Concavity between exact solutions for a sextic potential in two dimensions

(a) A particle in two dimensions has H = −∇² + V with V = r⁶/4 + r⁴/2 − 31r²/4 (ħ²/2m = 1). E₀ is its lowest energy with angular momentum ℓ = 3. Enclose E₀ using nearby potentials whose lowest states are known in closed form.
(b) As in (a), with V = 9r⁶ + 3r⁴ − 191r²/4.

Bounds, including those on roots, are rounded outwards (lower ones down, upper ones up). Gaps and percentages come from the rounded numbers as printed.

(a) Writing ψ = r³e^(3iθ)f(r) makes f a radial function in 8 dimensions, with ∇²f = f″ + 7f′/r and weight r⁷.

Let λ be the coefficient of r² in V, here −31/4. The lowest level E(λ) is a minimum of linear functions, so it is concave. With φ = e^(−r⁴/8 − r²/4),
  Hφ = [(λ + 19/4)r² + 4]φ
  H(r²φ) = [(λ + 27/4)r⁴ + 6r² − 16]φ
  H(r⁴φ) = [(λ + 35/4)r⁶ + 8r⁴ − 40r²]φ
  H(r⁶φ) = [(λ + 43/4)r⁸ + 10r⁶ − 72r⁴]φ
At λ = −2N − 19/4, H keeps polynomials of degree N in r², times φ. The N + 1 eigenfunctions so found have at most N nodes, so they are the lowest.

N = 0, λ = −19/4: E = 4.

N = 1, λ = −27/4: the matrix [[4, −16], [−2, 6]] has the characteristic polynomial E² − 10E − 8, with lowest root 5 − √33, between −0.7446 and −0.7445.

N = 2, λ = −35/4: the matrix [[4, −16, 0], [−4, 6, −40], [0, −2, 8]] has the characteristic polynomial E³ − 18E² − 40E + 640, with lowest root between −6.056 and −6.0559.

N = 3, λ = −43/4: the matrix [[4, −16, 0, 0], [−6, 6, −40, 0], [0, −4, 8, −72], [0, 0, −2, 10]] has the characteristic polynomial E⁴ − 28E³ − 116E² + 4176E − 1792, with lowest root between −11.9573 and −11.9572.

The chord from N = 1 to 2 lies under the curve, so E₀ ≥ (1/2)(−0.7446) + (1/2)(−6.056) ≥ −3.4003. The chord from N = 3 to 2, continued, lies over it: E₀ ≤ (3/2)(−6.0559) − (1/2)(−11.9573) ≤ −3.1052. The chord from N = 0 to 1, continued, lies over it: E₀ ≤ (3/2)(−0.7445) − (1/2)(4) ≤ −3.1167.

A trial state does better. Take f = φ = r⁴ e^(−3r²/2), so that f′/φ = 4/r − 3r. Averaging over the normalized φ², ⟨rⁿ⁺²⟩/⟨rⁿ⟩ = (n + 16)/6, so ⟨1/r²⟩ = 3/7, ⟨r²⟩ = 8/3, ⟨r⁴⟩ = 8 and ⟨r⁶⟩ = 80/3. Then
  kinetic = ⟨9r² − 24 + 16/r²⟩ = 24 − 24 + 48/7 = 48/7
  potential = ⟨r⁶/4 + r⁴/2 − 31r²/4⟩ = 20/3 + 4 − 62/3 = −10
and E₀ ≤ 48/7 − 10 = −22/7 < −3.1428.

So −3.4003 ≤ E₀ ≤ −3.1428, a gap of 2.8% of the height above the bottom of the well (9.05). Numerically (uncertified) E₀ ≈ −3.32744. On the same scale the lower bound misses it by 0.81%, and the upper bounds −3.1052, −3.1167 and −3.1428 by 2.5%, 2.3% and 2.0%.

(b) Let λ be the coefficient of r² in V, here −191/4. With φ = e^(−3r⁴/4 − r²/4),
  Hφ = [(λ + 119/4)r² + 4]φ
  H(r²φ) = [(λ + 167/4)r⁴ + 6r² − 16]φ
  H(r⁴φ) = [(λ + 215/4)r⁶ + 8r⁴ − 40r²]φ
  H(r⁶φ) = [(λ + 263/4)r⁸ + 10r⁶ − 72r⁴]φ
At λ = −12N − 119/4, H keeps polynomials of degree N in r², times φ.

N = 0, λ = −119/4: E = 4.

N = 1, λ = −167/4: the matrix [[4, −16], [−12, 6]] has the characteristic polynomial E² − 10E − 168, with lowest root 5 − √193, between −8.8925 and −8.8924.

N = 2, λ = −215/4: the matrix [[4, −16, 0], [−24, 6, −40], [0, −12, 8]] has the characteristic polynomial E³ − 18E² − 760E + 4800, with lowest root between −23.3507 and −23.3506.

N = 3, λ = −263/4: the matrix [[4, −16, 0, 0], [−36, 6, −40, 0], [0, −24, 8, −72], [0, 0, −12, 10]] has the characteristic polynomial E⁴ − 28E³ − 2116E² + 31216E + 394368, with lowest root between −39.3885 and −39.3884.

The chord from N = 1 to 2 lies under the curve, so E₀ ≥ (1/2)(−8.8925) + (1/2)(−23.3507) ≥ −16.1216. The chord from N = 3 to 2, continued, lies over it: E₀ ≤ (3/2)(−23.3506) − (1/2)(−39.3885) ≤ −15.3316. The chord from N = 0 to 1, continued, lies over it: E₀ ≤ (3/2)(−8.8924) − (1/2)(4) ≤ −15.3386.

A rough trial state does no better. Take f = φ = r⁶ e^(−4r²), so that f′/φ = 6/r − 8r. Averaging over the normalized φ², ⟨rⁿ⁺²⟩/⟨rⁿ⟩ = (n + 20)/16, so ⟨1/r²⟩ = 8/9, ⟨r²⟩ = 5/4, ⟨r⁴⟩ = 55/32 and ⟨r⁶⟩ = 165/64. Then
  kinetic = ⟨64r² − 96 + 36/r²⟩ = 80 − 96 + 32 = 16
  potential = ⟨9r⁶ + 3r⁴ − 191r²/4⟩ = 1485/64 + 165/32 − 955/16 = −2005/64
and E₀ ≤ 16 − 2005/64 = −981/64 < −15.3281.

So −16.1216 ≤ E₀ ≤ −15.3386, a gap of 3.6% of the height above the bottom of the well (21.5). Numerically (uncertified) E₀ ≈ −15.92357. On the same scale the lower bound misses it by 0.92%, and the upper bounds −15.3316, −15.3386 and −15.3281 by 2.8%, 2.7% and 2.8%.